Casimir bounds for Mn₅ as a centred tetrahedron

Sites 1, 2, 3 are Mn⁴⁺ (s = 3/2); sites 4, 5 are Mn³⁺ (s = 2). H = Σ J Sᵢ·Sⱼ over 10 bonds (model values, cm⁻¹):
J = 40 on 1–2, 1–3, 1–4, 2–5, 3–5
J = 30 on 2–3
J = 10 on 4–5
J = −10 on 1–5, 2–4, 3–4
Bound E₀, the lowest of its 1600 energies, by splitting H into solvable pieces.

Bounds are rounded outwards (lower ones down, upper ones up). Gaps, the slack and its shares come from the printed numbers.

If H is a sum of pieces, E₀ is at least the sum of their lowest eigenvalues. S(A) sums the spins on the sites A, so S(A)² = Σ s(s+1) + 2Σ Sᵢ·Sⱼ. Two such spins of sizes a and b, coupled to c (written a ⊗ b → c), have S(A)·S(B) = [c(c+1) − a(a+1) − b(b+1)]/2. Images are under (2 3).

Minimizing each bond, E₀ ≥ −2×40×(3/2)×(3/2 + 1) − 3×40×(3/2)×(2 + 1) − 3×10×(3/2)×2 − 30×(3/2)×(3/2 + 1) − 10×2×(2 + 1) = −1102.5. That would need S₁·S(2,3,4) = −2×3.75 − 4.5 = −12, below its minimum −9.

A star is a site with some of its neighbours. A linear program shares the couplings among stars:
  40 S₁·S(2,3,4) ≥ −40×(3/2)×(5 + 1) = −360
  10 S₅·S(2,3,4) ≥ −10×2×(5 + 1) = −120
  15 S₂·S(3,5) ≥ −15×(3/2)×(7/2 + 1) = −101.25; likewise S₃·S(2,5)
  15 S₅·S(2,3) ≥ −15×2×(3 + 1) = −120
  −10 S₁·S₅ ≥ −10×(3/2)×2 = −30
  −10 S₂·S₄ ≥ −10×(3/2)×2 = −30; likewise S₃·S₄
Pairs in several pieces get their full J: 2×15 = 30 on 2–3; 2×15 + 10 = 40 on 2–5 (and pairs equivalent by symmetry). So E₀ ≥ −360 − 120 − 2×101.25 − 120 − 30 − 2×30 = −892.5. No weights do better: ⟨Sᵢ·Sⱼ⟩ = −2.25 on 1–2, 1–3; −4.5 on 1–4; 3 on 1–5, 2–4, 3–4; −2.75 on 2–3; −4 on 2–5, 3–5, 4–5 obeys all such inequalities at this energy. But it makes S(2,3,5)² = 13.5 + 2×(−2.75 − 2×4) = −8, below its minimum 0.

Adding cliques:
  40 S₁·S(2,3,4) ≥ −40×(3/2)×(5 + 1) = −360
  10 S₅·S(2,3,4) ≥ −10×2×(5 + 1) = −120
  15 S(2,3,5)² ≥ 0
  −10 S₁·S₅ ≥ −10×(3/2)×2 = −30
  −10 S₂·S₄ ≥ −10×(3/2)×2 = −30; likewise S₃·S₄
Pairs in several pieces get their full J: 30 + 10 = 40 on 2–5 (and pairs equivalent by symmetry). Subtract the squares' s(s+1) terms, 30×3.75 + 15×6 = 202.5. So E₀ ≥ −360 − 120 − 30 − 2×30 − 202.5 = −772.5. Bicliques such as S(1,2)·S(3,4,5) gain nothing.

S(A)², S(B)² and S(A)·S(B) commute, so mixed pieces are solvable too, bonded or not:
  40 S₁·S(2,3,4) + 5 S(2,3,4)² is least at 3/2 ⊗ 5 → 7/2: 40×(−9) + 5×30 = −210
  10 S₅·S(2,3,4) ≥ −10×2×(5 + 1) = −120
  30 S₅·S(2,3) + 10 S(2,3)² is least at 2 ⊗ 3 → 1: 30×(−8) + 10×12 = −120
  −10 S₁·S₅ ≥ −10×(3/2)×2 = −30
  −20 S₂·S₄ ≥ −20×(3/2)×2 = −60; likewise S₃·S₄
Pairs in several pieces get their full J: 20 + 10 = 30 on 2–3; 10 − 20 = −10 on 2–4; 30 + 10 = 40 on 2–5 (and pairs equivalent by symmetry). Subtract the squares' s(s+1) terms, 30×3.75 + 5×6 = 142.5. So E₀ ≥ −210 − 120 − 120 − 30 − 2×60 − 142.5 = −742.5.

Any state's mean energy bounds E₀ from above. A collinear state with 2, 3, 4 down frustrates 2–3 and gives −3×120 − 2×90 − 40 − 3×30 + 67.5 = −602.5. In a coupled state Sᵢ acts as gᵢS(A) (projection theorem), with g = 1 at first. Joining A to B adds the energy K times the product S(A)·S(B), where K = Σ J gᵢgⱼ over the bonds between them:
  Align S(1,5) to 7/2: g = 3/7 for s = 3/2 and 4/7 for s = 2, inner bonds −10×3 = −30.
  Align S(2,3,4) to 5: g = 3/10 for s = 3/2 and 2/5 for s = 2, inner bonds 30×2.25 − 2×10×3 = 7.5.
  S(1,5) with S(2,3,4), 7/2 ⊗ 5 → 3/2: product (3.75 − 15.75 − 30)/2 = −21, K = 2×40×(3/10)×(3/7) + 40×(2/5)×(3/7) + 2×40×(3/10)×(4/7) + 10×(2/5)×(4/7) = 232/7, energy −696.
So E₀ ≤ −30 + 7.5 − 696 = −718.5, with S = 3/2.

method | certified E₀ | relative gap to −724.23
10 bonds | ≥ −1102.50 | 52%
+ 55 stars | ≥ −892.50 | 23%
+ 16 cliques | ≥ −772.50 | 6.7%
+ 25 bicliques | ≥ −772.50 | 6.7%
6 pieces as above | ≥ −742.50 | 2.5%
SDP, ⟨O†O⟩ ≥ 0 for O linear in the spins (7 moments, <0.1 s) | ≥ −959.02 | 32%
SDP, O quadratic (41 moments, <0.1 s) | ≥ −724.54 | 0.043%
collinear | ≤ −602.50 | 17%
coupled | ≤ −718.50 | 0.79%
diagonalization (blocks ≤ 46, <0.1 s) | −724.24 to −724.23 | 0

Uncertified ⟨Sᵢ·Sⱼ⟩, averaged over images, in the ground state (coupled state in brackets): −2.64 (−2.70) on 1–2, −3.68 (−3.60) on 1–4, 2.97 (3.00) on 1–5, 2.25 (2.25) on 2–3, 2.94 (3.00) on 2–4, −3.77 (−3.60) on 2–5, −4.36 (−4.80) on 4–5. The last split's slack, −724.23 + 742.5 = 18.27, divides among its pieces by how far their means in that state (from unrounded correlations) exceed their minima:
piece | mean | minimum | share with images
30 S₅·S(2,3) + 10 S(2,3)² | −105.9 | −120 | 77%
−20 S₂·S₄ | −58.85 | −60 | 13%
10 S₅·S(2,3,4) | −118.9 | −120 | 6%
40 S₁·S(2,3,4) + 5 S(2,3,4)² | −209.54 | −210 | 3%
−10 S₁·S₅ | −29.66 | −30 | 2%
Rounding makes the shares total 101%.

Diagonalization finds S = 3/2 for the ground state. It puts other total spins, led by 5/2, above −648.30, so at least 75.93 cm⁻¹ higher.